Lehmann's bounds on three ¹A′ levels of HeH₃³⁺ (cis chain, R = 1.5 bohr)

Two electrons move in the continuum around fixed nuclei: H(1), He, H(2) and H(3) form a chain with bonds R, bond angles of 120° and a dihedral angle of 0°, where R = 1.5. In atomic units Ĥ = h₁ + h₂ + 1/r₁₂, with h = −∇²/2 − 1/r_H(1) − 2/r_He − 1/r_H(2) − 1/r_H(3). Energies omit the nuclear repulsion, 1/1.5 + 2·2/1.5 + 1/2.598 + 2/2.598 + 1/3 ≈ 4.821. The point group is Cs, with H(1) at (1.56, 0, 0), He at (0.26, 0.75, 0), H(2) at (−1.04, 0, 0) and H(3) at (−1.04, −1.50, 0). In the sector ¹A′ (totally symmetric), the levels are E₀ ≤ E₁ ≤ …, with each multiplet counted once. Enclose the lowest few together.

Energy bounds are rounded outwards (lower ones and ρ down, upper ones up), and certified gaps are rounded up. Heights above E₀ and their percentages come from the printed bounds.

The states of h below −0.751 are counted by the eigenvalues above 1 of its Birman–Schwinger kernel. Expanding that in 1540 Sturmians, with a bound on the rest, shows that eigenvalue number 22 is at most 0.98, so there are only 21: 15×a′ + 6×a″. Gaussian orbitals |i⟩ approximate those, and 2×a″ + 4×a′ more allow for correlation. Bounds on their residuals prove h ≥ Σ eᵢ|i⟩⟨i| − 0.751(1 − P), where P projects on all 27. These are the main ones used below, with their radius about the centre of charge, their mean inverse distance from each kind of centre (which shows where they sit) and their e:

orbital | √⟨r²⟩ | ⟨1/r_H(1)⟩ | ⟨1/r_He⟩ | ⟨1/r_H(2)⟩ | ⟨1/r_H(3)⟩ | e
1a′ | 1.09 | 0.69 | 1.95 | 0.73 | 0.41 | −3.773
2a′ | 1.58 | 0.47 | 0.71 | 1.15 | 0.84 | −2.536
3a′ | 1.76 | 1.07 | 0.76 | 0.51 | 0.45 | −2.210
4a′ | 2.2 | 0.53 | 0.62 | 0.71 | 0.74 | −1.669
5a′ | 2.3 | 0.48 | 0.62 | 0.52 | 0.55 | −1.611
6a′ | 2.5 | 0.47 | 0.50 | 0.51 | 0.44 | −1.374

Without repulsion a configuration has its bare energy, the sum of its e. A state with an electron outside P is only known to lie above −3.773 − 0.751 = −4.524, a ceiling on every bound from these orbitals. Bazley's projection restores part of the repulsion: by Cauchy–Schwarz, 1/r₁₂ is at least the operator that is (Q r₁₂ Q)⁻¹ on a set Q of configurations and 0 elsewhere, so that replacement lowers every level.

Alone in Q, a configuration is lifted by 1/⟨r₁₂⟩, which is less than its true ⟨1/r₁₂⟩, while the others stay at their bare energies. The lowest few are:

sector | configuration | bare | ⟨r₁₂⟩ | bare + 1/⟨r₁₂⟩ | ⟨1/r₁₂⟩
¹A′ | (1a′)² | −3.773 − 3.773 = −7.546 | 1.115 | −6.65 | 1.22
¹A′ | 1a′ 2a′ | −3.773 − 2.536 = −6.309 | 1.807 | −5.76 | 0.747
¹A′ | 1a′ 3a′ | −3.773 − 2.210 = −5.983 | 1.736 | −5.41 | 0.776
¹A′ | 1a′ 4a′ | −3.773 − 1.669 = −5.442 | 2.353 | −5.02 | 0.584
¹A′ | 1a′ 5a′ | −3.773 − 1.611 = −5.384 | 2.180 | −4.93 | 0.643
¹A′ | 1a′ 6a′ | −3.773 − 1.374 = −5.147 | 2.531 | −4.75 | 0.499
¹A′ | (2a′)² | −2.536 − 2.536 = −5.072 | 1.759 | −4.50 | 0.779

That projection supplies a ρ ≤ Eₙ. Take the lowest n Ritz functions ψ of K correlated Gaussians, with upper bounds λ and residuals r = (Ĥ − λ)ψ. If their matrix of (Ĥ − x)(Ĥ − ρ) has k negative eigenvalues, then at least k levels lie between x and ρ, so Eₙ₋ₖ > x. That is Lehmann's bound. Even with half its kinetic energy, h is certified to stay above −6.3. So with T the electrons' kinetic energy and any s > 0, Ĥ + c ≥ (T + s)/2 for c = 12.6 + s/2. Dividing the product by Ĥ + c gives a weighted bound, in which (ρ + c)μ takes the place of ‖r‖² when x is near λ, for a certified μ ≥ 2⟨r|(T + s)⁻¹|r⟩. For comparison, "one by one" estimates the gap from applying that to single functions from the top down, each taking as its ρ the better of the result for the level above and Bazley's bound on it.

¹A′ has 19·20/2 (a′⊗a′) + 8·9/2 (a″⊗a″) = 226 configurations. With Q made from the lowest orbitals:

orbitals | size of Q | E₀ ≥ | E₁ ≥ | E₂ ≥ | E₃ ≥
1 | 1 | −6.649 | −6.309 | −5.983 | −5.442
2 | 3 | −6.637 | −5.983 | −5.726 | −5.442
3 | 6 | −6.623 | −5.726 | −5.442 | −5.384
4 | 7 | −6.620 | −5.726 | −5.442 | −5.384
6 | 16 | −6.600 | −5.709 | −5.378 | −5.147
9 | 31 | −6.595 | −5.699 | −5.372 | −4.969
13 | 55 | −6.591 | −5.695 | −5.357 | −4.969
21 | 141 | −6.585 | −5.691 | −5.354 | −4.955
24 | 172 | −6.571 | −5.687 | −5.343 | −4.953
27 | 226 | −6.542 | −5.673 | −5.339 | −4.933

Take n = 3, ρ = −4.933, s = 2 and c = 13.6. In brackets is each Ritz value's gap to its weighted lower bound, with both rounded outwards:

K | λ₀ | λ₁ | λ₂ | seconds
12 | −6.415 (2.497) | −5.553 (1.374) | −5.169 (1.694) | 1
24 | −6.440 (0.248) | −5.591 (1.025) | −5.242 (1.007) | 2.0
48 | −6.453 (0.054) | −5.613 (0.171) | −5.266 (0.441) | 4.5
96 | −6.456 (0.012) | −5.618 (0.041) | −5.273 (0.096) | 12
192 | −6.4572 (0.0019) | −5.6197 (0.0071) | −5.275 (0.018) | 37
384 | −6.45737 (0.00027) | −5.6199 (0.0011) | −5.2753 (0.0025) | 150

At K = 384, the certified gaps compare with the estimates from the matrix's diagonal alone:

level | ‖r‖²/(ρ − λ) | unweighted gap | μ(ρ + c)/(ρ − λ) | weighted gap | one by one
E₀ | 0.184/1.52437 ≈ 0.12 | 0.13 | 4.61×10⁻⁵·8.667/1.52437 ≈ 0.00026 | 0.00027 | 0.00044
E₁ | 0.188/0.6869 ≈ 0.27 | 0.28 | 7.99×10⁻⁵·8.667/0.6869 ≈ 0.0010 | 0.0011 | 0.0019
E₂ | 0.181/0.3423 ≈ 0.53 | 0.53 | 9.52×10⁻⁵·8.667/0.3423 ≈ 0.0024 | 0.0025 | 0.0024

level | leading configurations (uncertified) | best enclosure | height above E₀
E₀ | (1a′)² 92% | [−6.45764, −6.45737] | —
E₁ | 1a′ 2a′ 88% | [−5.6210, −5.6199] | [0.83637, 0.83774] (±0.082%)
E₂ | 1a′ 3a′ 89% | [−5.2778, −5.2753] | [1.17957, 1.18234] (±0.12%)